Three lower bounds compared for a quadratic-plus-quartic potential in three dimensions

(a) A particle in three dimensions has H = −∇² + V with V = r⁴ + r²/4 (ħ²/2m = 1). E₀ is its lowest energy. Bound E₀ by a solvable potential, by a factorization and by Temple's inequality.
(b) As in (a), with V = r⁴ + 2r².

Bounds are rounded outwards (lower ones down, upper ones up), and energy variances are rounded up. Gaps, percentages and ratios of misses come from the rounded numbers as printed.

(a) The ground state has no node, so work among radial states. Here ∇²ψ = ψ″ + 2ψ′/r, with weight r².

The harmonic potential V₀ = 9r²/4 has levels eₙ = (3/2)(4n + 3). Since
  V − V₀ + 1 = r⁴ − 2r² + 1 = (r² − 1)² ≥ 0
min–max gives E₀ ≥ 9/2 − 1 = 7/2.

For real W(r), integrating ‖ψ′ + Wψ‖² by parts gives H = A†A + U, with A = d/dr + W and U = V + div W − W², where div W = W′ + 2W/r (it is enough to treat ψ that vanish near r = 0). As A†A ≥ 0, E₀ ≥ inf U, and a number lies under U if the difference can be written with no negative term. With W = kr² + br + a, U = (1 − k²)r⁴ − 2bkr³ + (−2ak − b² + 1/4)r² + (4k − 2ab)r + 3b − a² + 2a/r, and inf U is largest near a = 0.154, b = 0.811 and k = 0.662. For W = 13r²/20 + 33r/40 + 3/20,
  div W = 13r/5 + 99/40 + 3/(10r) and W² = 169r⁴/400 + 429r³/400 + 1401r²/1600 + 99r/400 + 9/400
  U = 231r⁴/400 − 429r³/400 − 1001r²/1600 + 941r/400 + 981/400 + 3/(10r)
  r(U − 119/30) = 231r⁵/400 − 429r⁴/400 − 1001r³/1600 + 941r²/400 − 1817r/1200 + 3/10 = (r − 6/5)²[(231/400)r(r − 1/2)² + (891/1000)(r − 193/405)² + 1517/253125] + 43r²/37500 + 293r/375000 ≥ 0
so E₀ ≥ 119/30 > 3.9666.

Let E₁ be the next level in this sector. The harmonic potential V₀ = 4r² has levels eₙ = 2(4n + 3). Since
  V − V₀ + 225/64 = r⁴ − 15r²/4 + 225/64 = (r² − 15/8)² ≥ 0
min–max gives E₁ ≥ 14 − 225/64 = 671/64 > 31/3. If E₁ ≥ ρ, then (H − E₀)(H − ρ) ≥ 0, so a state of mean energy η < ρ and variance σ² gives Temple's bounds η − σ²/(ρ − η) ≤ E₀ ≤ η.

For ψ = (1 + 2r²/3)φ with φ = e^(−5r²/4), (H − 4)ψ = (2r⁶/3 − 3r⁴ + 3r² − 1/2)φ. Averaging over the normalized φ², ⟨rⁿ⁺²⟩/⟨rⁿ⟩ = (n + 3)/5, so ⟨r²⟩ = 3/5, ⟨r⁴⟩ = 3/5, ⟨r⁶⟩ = 21/25, ⟨r⁸⟩ = 189/125, ⟨r¹⁰⟩ = 2079/625 and ⟨r¹²⟩ = 27027/3125. Then
  ‖ψ‖² = ⟨4r⁴/9 + 4r²/3 + 1⟩ = 4/15 + 4/5 + 1 = 31/15
  (ψ, (H − 4)ψ) = ⟨4r⁸/9 − 4r⁶/3 − r⁴ + 8r²/3 − 1/2⟩ = 84/125 − 28/25 − 3/5 + 8/5 − 1/2 = 13/250
  ‖(H − 4)ψ‖² = ⟨4r¹²/9 − 4r¹⁰ + 13r⁸ − 56r⁶/3 + 12r⁴ − 3r² + 1/4⟩ = 12012/3125 − 8316/625 + 2457/125 − 392/25 + 36/5 − 9/5 + 1/4 = 2053/12500
so η = 4 + (13/250)/(31/15) = 6239/1550 and σ² = (2053/12500)/(31/15) − (39/1550)² < 0.0789. Thus E₀ ≥ 6239/1550 − 0.0789/(31/3 − 6239/1550) > 4.0126.

So 4.0126 ≤ E₀ ≤ 4.0252, a gap of 0.31% of the zero-point energy. Numerically (uncertified) E₀ ≈ 4.02157. On the same scale the lower bounds 3.5000, 3.9666 and 4.0126 miss it by 13%, 1.4% and 0.22%, and the upper by 0.090%. Here Temple's inequality comes 0.05497/0.00897 ≈ 6.1 times closer than the factorization.

(b) The harmonic potential V₀ = 4r² has levels eₙ = 2(4n + 3). Since
  V − V₀ + 1 = r⁴ − 2r² + 1 = (r² − 1)² ≥ 0
min–max gives E₀ ≥ 6 − 1 = 5.

With W = kr² + br + a, U = (1 − k²)r⁴ − 2bkr³ + (−2ak − b² + 2)r² + (4k − 2ab)r + 3b − a² + 2a/r, and inf U is largest near a = 0.103, b = 1.42 and k = 0.514. For W = r²/2 + 43r/30 + 1/10,
  div W = 2r + 43/10 + 1/(5r) and W² = r⁴/4 + 43r³/30 + 1939r²/900 + 43r/150 + 1/100
  U = 3r⁴/4 − 43r³/30 − 139r²/900 + 257r/150 + 429/100 + 1/(5r)
  r(U − 2679/500) = 3r⁵/4 − 43r⁴/30 − 139r³/900 + 257r²/150 − 267r/250 + 1/5 = (r − 11/10)²[(3/4)r(r − 1/2)² + (29/30)(r − 2/5)² + r/1800 + 2/225] + r/120000 + 59/28125 ≥ 0
so E₀ ≥ 2679/500 = 5.358.

With the same comparison to V₀ = 4r², min–max gives E₁ ≥ 14 − 1 = 13.

For ψ = φ = e^(−9r²/8), (H − 27/4)ψ = (r⁴ − 49r²/16)φ. Averaging over the normalized φ², ⟨rⁿ⁺²⟩/⟨rⁿ⟩ = 2(n + 3)/9, so ⟨r²⟩ = 2/3, ⟨r⁴⟩ = 20/27, ⟨r⁶⟩ = 280/243 and ⟨r⁸⟩ = 560/243. Then
  (ψ, (H − 27/4)ψ) = ⟨r⁴ − 49r²/16⟩ = 20/27 − 49/24 = −281/216
  ‖(H − 27/4)ψ‖² = ⟨r⁸ − 49r⁶/8 + 2401r⁴/256⟩ = 560/243 − 1715/243 + 12005/1728 = 11375/5184
so η = 27/4 − 281/216 = 1177/216 and σ² = 11375/5184 − (281/216)² < 0.502. Thus E₀ ≥ 1177/216 − 0.502/(13 − 1177/216) > 5.382.

So 5.382 ≤ E₀ ≤ 5.450, a gap of 1.3% of the zero-point energy. Numerically (uncertified) E₀ ≈ 5.4098. On the same scale the lower bounds 5.000, 5.358 and 5.382 miss it by 7.6%, 0.96% and 0.51%, and the upper by 0.74%. Here Temple's inequality comes 0.0518/0.0278 ≈ 1.9 times closer than the factorization.